Bounds on the charge gap of 2,2′-bithiophene in the extended Hubbard model

The molecule is C₈H₆S₂, with the SMILES c1csc(-c2cccs2)c1. Its 10 heavy atoms, numbered in that order, have one π orbital each, and the 11 bonds are 1–2–…–9, 1–10, 4–10 and 5–9. The Hamiltonian is H = −t Σ hᵢⱼ + Σ εᵢnᵢ + U Σ nᵢ↑nᵢ↓ + V Σ (nᵢ − zᵢ)(nⱼ − zⱼ), where hᵢⱼ = Σσ (c†ᵢσ cⱼσ + h.c.) hops along a bond. Here t = 1, U = 4 and V = 1.5 on the bonds, so energies are in units of t. The site energy εᵢ is −3 on sulfurs 3 and 9, and 0 elsewhere. The core charge zᵢ is 2 on atoms 3 and 9, and 1 elsewhere.

E(N) is the lowest energy of this finite lattice model with N π electrons and any spin. We bound Δ = E(13) + E(11) − 2E(12), the model's ionization energy less its electron affinity.

Bounds are rounded outwards (lower ones down, upper ones up). Differences and percentages come from the printed numbers.

The Hückel levels are −3.7217, −3.5557, −1.5127, −1.3471, −1, −0.3320, 0.6902, 1.3007, 1.5442 and 1.9340, so 12 free electrons close a shell below a gap of 1.0222. Atom by atom, the frontier orbitals are (0.20, 0.45, −0.05, −0.33, 0.33, 0.39, −0.20, −0.45, 0.05, −0.39) at −0.3320 and (0.09, −0.43, 0.21, −0.35, −0.35, 0.37, 0.09, −0.43, 0.21, 0.37) at 0.6902. The interaction alone is least for occupations such as 1202111111, 1211211201 and 1212111211, with 11, 12 and 13 electrons.

energy | N = 11 | N = 12 | N = 13 | second difference
free electrons | −22.6064 | −22.9384 | −22.2482 | 1.0222
least interaction energy | 2 | 4.5 | 7.5 | 0.5
best determinant found (upper bounds) | −12.433 | −10.818 | −7.449 | 1.754
Lanczos vector (upper bounds) | −13.411 | −11.911 | −8.298 | 2.113

The Lanczos vectors have spins 1/2, 0 and 1/2. To prove Δ > 0, lower bounds on E(11) and E(13) must add up to more than 2×(−11.911) = −23.822. For each N we minimize ⟨H⟩ over moments for which ⟨A†B⟩ is a positive semidefinite matrix and ⟨A†(Σnᵢ − N)⟩ = 0, averaging over the symmetry (1↔7, 2↔8, 3↔9, 4↔5, 6↔10), and verify the dual solution in interval arithmetic. For N = 11 and 13 every multiplet has a member with total Sᶻ = ½, so that is fixed too. Rung 0 draws A and B from 1, cᵢσ, nᵢ, nᵢ↑nᵢ↓, cᵢ↑cᵢ↓ and the spins Sᵢ, and each later rung adds a family, all together with adjoints, spin-rotated images and i ↔ j.

rung | added | most moments | seconds | E(11) ≥ | E(12) ≥ | E(13) ≥ | Δ ≥ | Δ ≤
0 | – | 325 | 0.5 | −18.203 | −16.321 | −12.245 | −6.626 | 10.933
1 | nᵢ↓cᵢ↑ on the 10 atoms | 465 | 0.6 | −16.320 | −14.551 | −11.015 | −3.513 | 7.393
2 | c†ᵢσ cⱼσ′ and cᵢσ cⱼσ′ on the 11 bonds | 1355 | 7.9 | −14.561 | −12.641 | −9.114 | 0.147 | 3.573
3 | Sᶻᵢcⱼ↑ + S⁻ᵢcⱼ↓ on the 11 bonds | 1881 | 15 | −14.361 | −12.509 | −9.013 | 0.448 | 3.309
4 | nᵢcⱼ↑ on the 11 bonds | 2763 | 41 | −14.105 | −12.263 | −8.755 | 0.962 | 2.817
5 | c†ⱼ↓cᵢ↑cᵢ↓ on the 11 bonds | 3959 | 97 | −13.994 | −12.175 | −8.678 | 1.150 | 2.641

Rung 2 is the first to prove Δ > 0. By the last, 12 electrons are favoured over both 11 and 13 for every chemical potential between −11.911 + 13.994 = 2.083 and −8.678 + 11.911 = 3.233. From rung 5 on, the interaction provably widens the free gap of 1.0222. The last brackets on the three energies are 0.583, 0.264 and 0.380 wide, which makes that on Δ 1.491 wide, or 71% of the trial states' |Δ|.

Rung 4 gives these bounds when it is told less about the sector.

rung 4 with | E(11) ≥ | E(12) ≥ | E(13) ≥ | Δ ≥ | Δ ≤
no condition on Sᶻ | −14.237 | −12.263 | −8.881 | 0.704 | 2.817
only ⟨Σnᵢ⟩ = N | −14.239 | −12.264 | −8.882 | 0.701 | 2.819

These are some of the last rung's uncertified moments, with the symmetry-averaged trial states' in brackets.

moment | N = 11 | N = 12 | N = 13
⟨n₁⟩ | 0.966 (1.000) | 1.025 (1.030) | 1.080 (1.062)
⟨n₂⟩ | 1.071 (1.026) | 1.194 (1.187) | 1.326 (1.328)
⟨n₃⟩ | 1.448 (1.496) | 1.576 (1.584) | 1.679 (1.689)
⟨n₄⟩ | 1.055 (1.027) | 1.129 (1.129) | 1.220 (1.213)
⟨n₆⟩ | 0.960 (0.951) | 1.077 (1.071) | 1.194 (1.208)
Σ⟨nᵢ↑nᵢ↓⟩ | 2.377 (2.482) | 3.058 (3.104) | 3.749 (3.836)

For other values of V rung 3 gives:

V | E(11) | E(12) | E(13) | Δ ≥ | trial Δ | Δ ≤
0 | [−12.031, −11.591] | [−10.091, −9.855] | [−6.842, −6.509] | 0.837 | 1.610 | 2.082
0.5 | [−12.644, −12.059] | [−10.733, −10.394] | [−7.424, −6.962] | 0.720 | 1.767 | 2.445
1 | [−13.403, −12.647] | [−11.521, −11.058] | [−8.131, −7.539] | 0.582 | 1.930 | 2.856
2 | [−15.694, −14.442] | [−13.840, −13.058] | [−10.186, −9.330] | 0.236 | 2.344 | 3.908
4 | [−27.976, −25.645] | [−25.091, −22.954] | [−19.358, −17.663] | −1.426 | 2.600 | 6.874